Three-index conditions on a few orbitals: ketene (H₂CCO) with C2–O at 1.7 Å, (10e, 10o)

The model geometry is planar C2v, with these bond lengths in Å: C1–C2 1.32; C2–O 1.16; C1–H1, C1–H2 1.09. Angles: C1–C2–O 180°, H1–C1–C2 120°. From there C2–O is set to 1.7 Å, the pieces moving rigidly. H is the Coulomb Hamiltonian of 10 electrons in the 10 natural orbitals of a ¹A₁ CASSCF/cc-pVDZ solution, with 6 inner orbitals (5 a₁, 1 b₁) kept full. This finite model is defined by its integrals in double precision, and its lower bounds say nothing about the continuum.

Orbitals (C2v labels; main atomic weights):
1 (a₁): σ(C–H); H 1s 42%, C1 2s 28%
2 (b₂): σ(C–H); C1 2p 56%, H 1s 39%
3 (b₁): π(C1–C2); C1 2p 53%, C2 2p 47%
4 (a₁): σ(C2–O); O 2p 51%, C2 2p 27%
5 (b₂): in-plane π(C2–O); O 2p 70%, C2 2p 28%
6 (b₂): in-plane π*(C2–O); C2 2p 63%, O 2p 29%
7 (a₁): σ*(C2–O); O 2p 48%, C2 2s 24%
8 (b₁): π*(C1–C2); C2 2p 52%, C1 2p 47%
9 (a₁): σ*(C–H); H 1s 54%, C1 2s 28%
10 (b₂): σ*(C–H); H 1s 53%, C1 2p 40%

The determinant Φ with occupations |2222200000⟩ lies at −151.4921 hartree. E is H's lowest singlet eigenvalue, in millihartree (mEh) from there, and −E will be called the correlation energy. On which orbitals must T1 and T2′ be imposed to mend the DQG lower bound?

Energy bounds are rounded outwards (lower ones down, upper ones up). The gaps and percentages that follow come from the printed numbers.

⟨H⟩ is linear in the one- and two-electron density matrices (the moments), so its minimum under conditions that every state obeys is a lower bound, here certified in interval arithmetic. The minimizing moments are called the optimum. With annihilators a, occupations n = a†a and their total N, ⟨B†B⟩ ≥ 0 for any linear combination B of monomials aa (D), a†a† (Q) or a†a (G). For aaa (T1) or a†aa (T2), the three-electron terms cancel in ⟨B†B + BB†⟩ ≥ 0. T2′ is ⟨B†B + CC†⟩ ≥ 0, where C is of type a†aa and B adds single annihilators to it. The moments are spin-invariant, and obey the sum rules ⟨X(N − 10)⟩ = ⟨XS_z⟩ = 0 for X = 1 or a†a.

Full CI (5,068 ¹A₁ functions) gives a state Ψ with the leading weights |2222200000⟩ 0.803, |2222020000⟩ 0.055, |2221111000⟩ 0.041, |2202200200⟩ 0.028, |2220202000⟩ 0.021, |2220022000⟩ 0.0066 and occupations 1.980, 1.977, 1.917, 1.885, 1.809, 0.194, 0.115, 0.084, 0.022, 0.017. Ψ proves E ≤ −221.37 and is numerically exact, so a lower bound's gap to that is its own slack. DQG gives E ≥ −254.6 in 1.0 s, a gap of 33.23 mEh, or 15% of the correlation energy.

Restricted to k orbitals, T1 and T2′ are matrices with one row for each operator, or k(2k² − k + 1) spin-adapted rows. The DQG optimum, with (uncertified) occupations 1.972, 1.971, 1.892, 1.869, 1.793, 0.208, 0.136, 0.105, 0.029, 0.024, violates them by over 10⁻⁵ on 7 of the 45 pairs, 79 of the 120 triples and 202 of the 210 quadruples of orbitals. An eigenvalue is the least value of a condition's mean square over B with coefficients of norm 1. Each line below adds the conditions on one of the most violated sets to DQG, or on all sets of a size at once, as separate matrices.
orbitals | rows | lowest eigenvalue | E ≥ | DQG gap closed
{5,7} | 14 | −0.013 | −254.4 | 0.6%
{4,6} | 14 | −0.012 | −254.3 | 0.9%
{5,6,7} | 48 | −0.016 | −253.9 | 2.1%
{5,7,10} | 48 | −0.015 | −254.3 | 0.9%
{4,5,6} | 48 | −0.014 | −254.0 | 1.8%
{4,5,6,7} | 116 | −0.030 | −250.6 | 12%
{3,4,7,8} | 116 | −0.024 | −251.9 | 8.1%
{3,5,6,8} | 116 | −0.018 | −253.4 | 3.6%
{5,6,7,10} | 116 | −0.017 | −253.8 | 2.4%
all pairs | 630 | – | −253.8 | 2.4%
all triples | 5760 | – | −251.7 | 8.7%

Now grow the best of those quadruples, 4 [σ(C2–O)], 5 [in-plane π(C2–O)], 6 [in-plane π*(C2–O)] and 7 [σ*(C2–O)], by adding each time the orbital that exposes the lowest eigenvalue. The DQG optimum violates T1 on the set. Take B₁ = a₇↑a₅↓a₄↑ and B₂ = a₇↓a₅↑a₄↑ (braces are anticommutators).
rounded mean of | Ψ | DQG
{B₁†, B₁} = n₄↑n₅↓n₇↑ + (1−n₄↑)(1−n₅↓)(1−n₇↑) = 1 − n₄↑ − n₅↓ − n₇↑ + n₄↑n₅↓ + n₄↑n₇↑ + n₅↓n₇↑ | 0.011 | 0.003
{B₂†, B₂} = n₄↑n₅↑n₇↓ + (1−n₄↑)(1−n₅↑)(1−n₇↓) | 0.008 | 0.000
{B₁†, B₂} = [n₄↑ + (1−n₄↑)]a†₅↓a†₇↑a₇↓a₅↑ = a†₅↓a†₇↑a₇↓a₅↑ | 0.007 | 0.013
In the last column B₂ has a mean square of about zero, which by Cauchy–Schwarz leaves no room for such a cross term. For B = B₁ − B₂, ⟨B†B + BB†⟩ = 0.003 + 0.000 − 2×0.013 = −0.023, against 0.005 in Ψ.
The DQG optimum violates T2′ on the set. Take B₁ = a†₆↑a₇↑a₄↑ and B₂ = a†₆↓a₇↑a₄↓.
rounded mean of | Ψ | DQG
{B₁†, B₁} = n₄↑(1−n₆↑)n₇↑ + (1−n₄↑)n₆↑(1−n₇↑) = n₆↑ − n₄↑n₆↑ + n₄↑n₇↑ − n₆↑n₇↑ | 0.014 | 0.004
{B₂†, B₂} = n₄↓(1−n₆↓)n₇↑ + (1−n₄↓)n₆↓(1−n₇↑) | 0.011 | 0.003
{B₁†, B₂} = −[n₇↑ + (1−n₇↑)]a†₄↑a†₆↓a₆↑a₄↓ = −a†₄↑a†₆↓a₆↑a₄↓ | −0.007 | −0.012
In the last column the cross term's size exceeds the Cauchy–Schwarz limit √(0.004×0.003) = 0.003. For B = B₁ + B₂, ⟨B†B + BB†⟩ = 0.004 + 0.003 − 2×0.012 = −0.017, against 0.011 in Ψ. With 116 rows on {4,5,6,7} (0.9 s), E ≥ −250.6: 12% of the DQG gap is closed.

Adding orbital 1, 2, 3, 8, 9 or 10 would expose an eigenvalue of −0.0094, −0.011, −0.017, −0.011, −0.0081 or −0.012, so 3 [π(C1–C2)] is next. The previous optimum violates T1 on the enlarged set. Take B₁ = a₇↑a₄↑a₃↑ and B₂ = a₆↑a₅↑a₃↑.
rounded mean of | Ψ | optimum
{B₁†, B₁} = n₃↑n₄↑n₇↑ + (1−n₃↑)(1−n₄↑)(1−n₇↑) = 1 − n₃↑ − n₄↑ − n₇↑ + n₃↑n₄↑ + n₃↑n₇↑ + n₄↑n₇↑ | 0.0068 | 0.0148
{B₂†, B₂} = n₃↑n₅↑n₆↑ + (1−n₃↑)(1−n₅↑)(1−n₆↑) | 0.0077 | 0.0002
{B₁†, B₂} = [n₃↑ + (1−n₃↑)]a†₄↑a†₇↑a₆↑a₅↑ = a†₄↑a†₇↑a₆↑a₅↑ | 0.0055 | 0.0058
In the last column the cross term's size exceeds the Cauchy–Schwarz limit √(0.0148×0.0002) = 0.0017. For B = B₁ − 2B₂, ⟨B†B + BB†⟩ = 0.0148 + 4×0.0002 − 4×0.0058 = −0.0076, against 0.0156 in Ψ.
The previous optimum violates T2′ on the enlarged set. For B = a†₃↓a₇↑a₄↑, {B†, B} = (1−n₃↓)n₄↑n₇↑ + n₃↓(1−n₄↑)(1−n₇↑) = n₃↓ − n₃↓n₄↑ − n₃↓n₇↑ + n₄↑n₇↑ has the mean 0.007 in Ψ, but −0.007 in that optimum. With 230 rows on {3,4,5,6,7} (1.1 s), E ≥ −249.4: 16% of the DQG gap is closed.

Adding orbital 1, 2, 8, 9 or 10 would expose an eigenvalue of −0.012, −0.012, −0.023, −0.0068 or −0.013, so 8 [π*(C1–C2)] is next. The previous optimum violates T1 on the enlarged set. Take B₁ = a₇↑a₃↓a₃↑ and B₂ = a₈↑a₄↓a₃↑.
rounded mean of | Ψ | optimum
{B₁†, B₁} = n₃↑n₃↓n₇↑ + (1−n₃↑)(1−n₃↓)(1−n₇↑) = 1 − n₃↑ − n₃↓ − n₇↑ + n₃↑n₃↓ + n₃↑n₇↑ + n₃↓n₇↑ | 0.084 | 0.085
{B₂†, B₂} = n₃↑n₄↓n₈↑ + (1−n₃↑)(1−n₄↓)(1−n₈↑) | 0.005 | 0.000
{B₁†, B₂} = [n₃↑ + (1−n₃↑)]a†₃↓a†₇↑a₈↑a₄↓ = a†₃↓a†₇↑a₈↑a₄↓ | 0.015 | 0.025
In the last column B₂ has a mean square of about zero, which by Cauchy–Schwarz leaves no room for such a cross term. For B = B₁ − 3B₂, ⟨B†B + BB†⟩ = 0.085 + 9×0.000 − 6×0.025 = −0.065, against 0.039 in Ψ.
The previous optimum violates T2′ on the enlarged set. Take B₁ = a†₇↓a₈↑a₄↑ and B₂ = a†₈↓a₈↑a₃↑.
rounded mean of | Ψ | optimum
{B₁†, B₁} = n₄↑(1−n₇↓)n₈↑ + (1−n₄↑)n₇↓(1−n₈↑) = n₇↓ − n₄↑n₇↓ + n₄↑n₈↑ − n₇↓n₈↑ | 0.069 | 0.064
{B₂†, B₂} = n₃↑n₈↑(1−n₈↓) + (1−n₃↑)(1−n₈↑)n₈↓ | 0.006 | 0.001
{B₁†, B₂} = −[n₈↑ + (1−n₈↑)]a†₄↑a†₈↓a₇↓a₃↑ = −a†₄↑a†₈↓a₇↓a₃↑ | −0.015 | −0.025
In the last column the cross term's size exceeds the Cauchy–Schwarz limit √(0.064×0.001) = 0.008. For B = B₁ + 2B₂, ⟨B†B + BB†⟩ = 0.064 + 4×0.001 − 4×0.025 = −0.032, against 0.033 in Ψ. With 402 rows on {3,4,5,6,7,8} (1.3 s), E ≥ −244.4: 31% of the DQG gap is closed.

Adding orbital 1, 2, 9 or 10 would expose an eigenvalue of −0.013, −0.015, −0.0095 or −0.014, so 2 [σ(C–H)] is next. With 644 rows on {2,3,4,5,6,7,8} (1.9 s), E ≥ −241.16: 40% of the DQG gap is closed.

Adding orbital 1, 9 or 10 would expose an eigenvalue of −0.020, −0.0087 or −0.015, so 1 [σ(C–H)] is next. With 968 rows on {1,2,3,4,5,6,7,8} (3.4 s), E ≥ −237.35: 52% of the DQG gap is closed.

Adding orbital 9 or 10 would expose an eigenvalue of −0.0090 or −0.015, so 10 [σ*(C–H)] is next. With 1,386 rows on {1,2,3,4,5,6,7,8,10} (8.4 s), E ≥ −232.46: 67% of the DQG gap is closed.

Orbital 9 [σ*(C–H)] comes last. With 1,910 rows on {1,2,3,4,5,6,7,8,9,10} (15 s), E ≥ −224.12: 92% of the DQG gap is closed, and 2.75 mEh (1.2% of the correlation energy) is left.

So 8 of the 10 orbitals, with 51% of the rows, bring 57% of what all 10 gain.